Bottom of the lowest band, from local energies, in a hexagonal lattice with space group P622

A particle in the infinite continuum has H = −∇² + V, where

V = 0.1 C₁ − 0.1 C₂ − 0.05 C₃
C₁ = cos x + cos y + cos(x − y)
C₂ = cos z
C₃ = [cos(3x − 2y) − cos(3x − y) − cos(2x − 3y) + cos(2x + y) + cos(x − 3y) − cos(x + 2y)] sin z

The coordinates are the phases bᵢ·r of the cell's reciprocal basis, so ∇² = ∂x² + ∂x∂y + ∂y² + 1.5∂z², with energies in units of ħ²b₁²/2m. Reciprocal vectors G = (h, j, l) have integer entries, and |G|² = h² + hj + j² + 1.5l². Bound the least energy E₀, which is measured from V's mean.

Bounds are rounded outwards (lower ones down, upper ones up). Percentages come from the printed numbers.

Term by term V ≥ −(0.1×3 + 0.1×1 + 0.05×6) = −0.7, and subdividing the cell proves V ≥ v = −0.291. To improve on E₀ ≥ −0.291, write H = (∇ + ∇S)†·(∇ + ∇S) + ε, with S real and periodic. Here ε = V + ∇²S − |∇S|² is the local energy of exp(−S). The first term is nonnegative and annihilates exp(−S), so min ε ≤ E₀ ≤ max ε (Barta).

Build S from C₁, C₂ and C₃. Each symmetrized wave C below has −∇²C = tC, so its coefficient in ∇Cᵢ·∇Cⱼ is that in CᵢCⱼ times (tᵢ + tⱼ − t)/2.

wave | t | size at most
C₁ | 1 | 3
C₂ | 1.5 | 1
C₃ | 8.5 | 6
C₄ = [cos x + cos y + cos(x − y)] cos z | 2.5 | 3
C₅ = cos(2x − y) + cos(x − 2y) + cos(x + y) | 3 | 3
C₆ = cos 2x + cos 2y + cos(2x − 2y) | 4 | 3
C₇ = cos 2z | 6 | 1
C₈ = cos(3x − 2y) + cos(3x − y) + cos(2x − 3y) + cos(2x + y) + cos(x − 3y) + cos(x + 2y) | 7 | 6
C₉ = [cos x + cos y + cos(x − y)] cos 2z | 7 | 3
C₁₀ = [cos(2x − y) + cos(x − 2y) + cos(x + y)] cos 2z | 9 | 3
C₁₁ = cos(4x − 2y) + cos(2x − 4y) + cos(2x + 2y) | 12 | 3
C₁₂ = [cos(3x − 2y) + cos(3x − y) + cos(2x − 3y) + cos(2x + y) + cos(x − 3y) + cos(x + 2y)] cos 2z | 13 | 6
C₁₃ = [cos(3x − 2y) − cos(3x − y) − cos(2x − 3y) + cos(2x + y) + cos(x − 3y) − cos(x + 2y)] sin 2z | 13 | 6
C₁₄ = [cos(4x − 3y) − cos(4x − y) − cos(3x − 4y) + cos(3x + y) + cos(x − 4y) − cos(x + 3y)] sin z | 14.5 | 6
C₁₅ = cos 4x + cos 4y + cos(4x − 4y) | 16 | 3
C₁₆ = [cos(4x − 2y) + cos(2x − 4y) + cos(2x + 2y)] cos 2z | 18 | 3
C₁₇ = cos(5x − 4y) + cos(5x − y) + cos(4x − 5y) + cos(4x + y) + cos(x − 5y) + cos(x + 4y) | 21 | 6
C₁₈ = [cos 4x + cos 4y + cos(4x − 4y)] cos 2z | 22 | 3
C₁₉ = cos 5x + cos 5y + cos(5x − 5y) | 25 | 3
C₂₀ = cos(6x − 3y) + cos(3x − 6y) + cos(3x + 3y) | 27 | 3
C₂₁ = [cos(5x − 4y) + cos(5x − y) + cos(4x − 5y) + cos(4x + y) + cos(x − 5y) + cos(x + 4y)] cos 2z | 27 | 6
C₂₂ = cos(6x − 4y) + cos(6x − 2y) + cos(4x − 6y) + cos(4x + 2y) + cos(2x − 6y) + cos(2x + 4y) | 28 | 6
C₂₃ = [cos 5x + cos 5y + cos(5x − 5y)] cos 2z | 31 | 3
C₂₄ = [cos(6x − 3y) + cos(3x − 6y) + cos(3x + 3y)] cos 2z | 33 | 3
C₂₅ = [cos(6x − 4y) + cos(6x − 2y) + cos(4x − 6y) + cos(4x + 2y) + cos(2x − 6y) + cos(2x + 4y)] cos 2z | 34 | 6

C₁² = 3/2 + C₁ + C₅ + (1/2) C₆, so |∇C₁|² = 3/2 + (1/2) C₁ − (1/2) C₅ − (1/2) C₆
C₁C₂ = C₄, so ∇C₁·∇C₂ = 0
C₁C₃ = −(1/2) C₃ + (1/2) C₁₄, so ∇C₁·∇C₃ = −(1/4) C₃ − (5/4) C₁₄
C₂² = 1/2 + (1/2) C₇, so |∇C₂|² = 3/4 − (3/4) C₇
C₂C₃ = (1/2) C₁₃, so ∇C₂·∇C₃ = −(3/4) C₁₃
C₃² = 3/2 − (1/2) C₁ − (1/2) C₅ − (3/2) C₇ + (1/2) C₈ + (1/2) C₉ + (1/2) C₁₀ − (1/2) C₁₁ − (1/2) C₁₂ − (1/2) C₁₅ + (1/2) C₁₆ + (1/2) C₁₇ + (1/2) C₁₈ − (1/2) C₁₉ − (1/2) C₂₀ − (1/2) C₂₁ + (1/4) C₂₂ + (1/2) C₂₃ + (1/2) C₂₄ − (1/4) C₂₅, so |∇C₃|² = 51/4 − 4 C₁ − (7/2) C₅ − (33/4) C₇ + (5/2) C₈ + (5/2) C₉ + 2 C₁₀ − (5/4) C₁₁ − C₁₂ − (1/4) C₁₅ − (1/4) C₁₆ − C₁₇ − (5/4) C₁₈ + 2 C₁₉ + (5/2) C₂₀ + (5/2) C₂₁ − (11/8) C₂₂ − (7/2) C₂₃ − 4 C₂₄ + (17/8) C₂₅

For S = s₁C₁ + s₂C₂ + s₃C₃, ε has mean −1.5 s₁² − 0.75 s₂² − 12.75 s₃², and its terms include C₁ times 0.1 − s₁ − 0.5 s₁² + 4 s₃², C₂ times −0.1 − 1.5 s₂ and C₃ times −0.05 − 8.5 s₃ + 0.5 s₁s₃.

The coefficients 0.1, −1/15 and −1/170 would make ∇²S cancel V. Tuned for a term-by-term estimate, S = 0.095 C₁ − 0.067 C₂ − 0.0059 C₃ gives
ε = −0.0173480775 + 0.00062674 C₁ + 0.0005 C₂ − 0.00013025 C₃ + 0.004634335 C₅ + 0.0045125 C₆ + 0.0036539325 C₇ − 0.000087025 C₈ − 0.000087025 C₉ − 0.00006962 C₁₀ + 0.0000435125 C₁₁ + 0.00003481 C₁₂ + 0.00059295 C₁₃ − 0.00140125 C₁₄ + 0.0000087025 C₁₅ + 0.0000087025 C₁₆ + 0.00003481 C₁₇ + 0.0000435125 C₁₈ − 0.00006962 C₁₉ − 0.000087025 C₂₀ − 0.000087025 C₂₁ + 0.00004786375 C₂₂ + 0.000121835 C₂₃ + 0.00013924 C₂₄ − 0.00007397125 C₂₅.
The waves add up to at most 0.05046 in size, so E₀ ≥ −0.0679.

Tuned for the true minimum, S = 0.088 C₁ − 0.065 C₂ − 0.0059 C₃ gives
ε = −0.0152285775 + 0.00826724 C₁ − 0.0025 C₂ − 0.0001096 C₃ + 0.003993835 C₅ + 0.003872 C₆ + 0.0034559325 C₇ − 0.000087025 C₈ − 0.000087025 C₉ − 0.00006962 C₁₀ + 0.0000435125 C₁₁ + 0.00003481 C₁₂ + 0.00057525 C₁₃ − 0.001298 C₁₄ + 0.0000087025 C₁₅ + 0.0000087025 C₁₆ + 0.00003481 C₁₇ + 0.0000435125 C₁₈ − 0.00006962 C₁₉ − 0.000087025 C₂₀ − 0.000087025 C₂₁ + 0.00004786375 C₂₂ + 0.000121835 C₂₃ + 0.00013924 C₂₄ − 0.00007397125 C₂₅.
At (π, π/2, π/2), ε ≈ −0.0278, and subdivision proves −0.0305 ≤ ε ≤ 0.039 everywhere.

Since min ε is concave in S, it can be maximized numerically, and then proved by subdivision. The listed waves join S in order of their terms' sizes in the last ε above. The shortfall is measured from the upper end of −0.017321046 ≤ E₀ ≤ −0.017321045, which Ritz's method and a Schur complement give in 465 fully symmetric functions (the ground state is positive, so it has that symmetry).

waves in S | rounded coefficients of C₁, C₂, C₃ | E₀ ≥ | relative shortfall | time
C₁, C₂ and C₃ | 0.088, −0.065, −0.0059 | −0.0302 | 74% | 0.5 s
+ C₅, C₆ | 0.095, −0.065, −0.0058 | −0.0250 | 44% | 0.7 s
+ C₇, C₁₃, C₁₄ | 0.095, −0.067, −0.0059 | −0.0184 | 6.2% | 0.9 s
+ C₈, C₂₁, C₂₃, C₂₄, C₂₅ | 0.095, −0.067, −0.0059 | −0.01813 | 4.7% | 1.3 s
+ C₄, C₉, C₁₀, C₁₁, C₁₂, C₁₅, C₁₆, C₁₇, C₁₈, C₁₉, C₂₀, C₂₂ | 0.095, −0.067, −0.0059 | −0.01776 | 2.5% | 1.2 s

Second-order perturbation theory gives −0.1²×(3/2)/1 − 0.1²×(1/2)/1.5 − 0.05²×(3/2)/8.5 ≈ −0.01877, which is provably too low, by about 8.4% of |E₀|.

Scale V by λ, and compare the first row's bound and relative shortfall with those of the Schur complement on the 13 functions of least t, which lowers λV among the rest to a floor proved afresh for each λ. Barta's bounds use the unrounded coefficients.

λ | E₀ at most | floor of λV | rounded coefficients in S | Barta | Schur
1 | −0.017321045 | −0.291 | 0.088, −0.065, −0.0059 | −0.0302 (74%) | −0.017321070 (0.00014%)
4 | −0.219263 | −1.17 | 0.25, −0.22, −0.022 | −0.325 (48%) | −0.219283 (0.0091%)
16 | −1.9233 | −4.66 | 0.57, −0.55, −0.076 | −2.33 (21%) | −1.9309 (0.40%)

The Schur bound is the higher at each of these depths.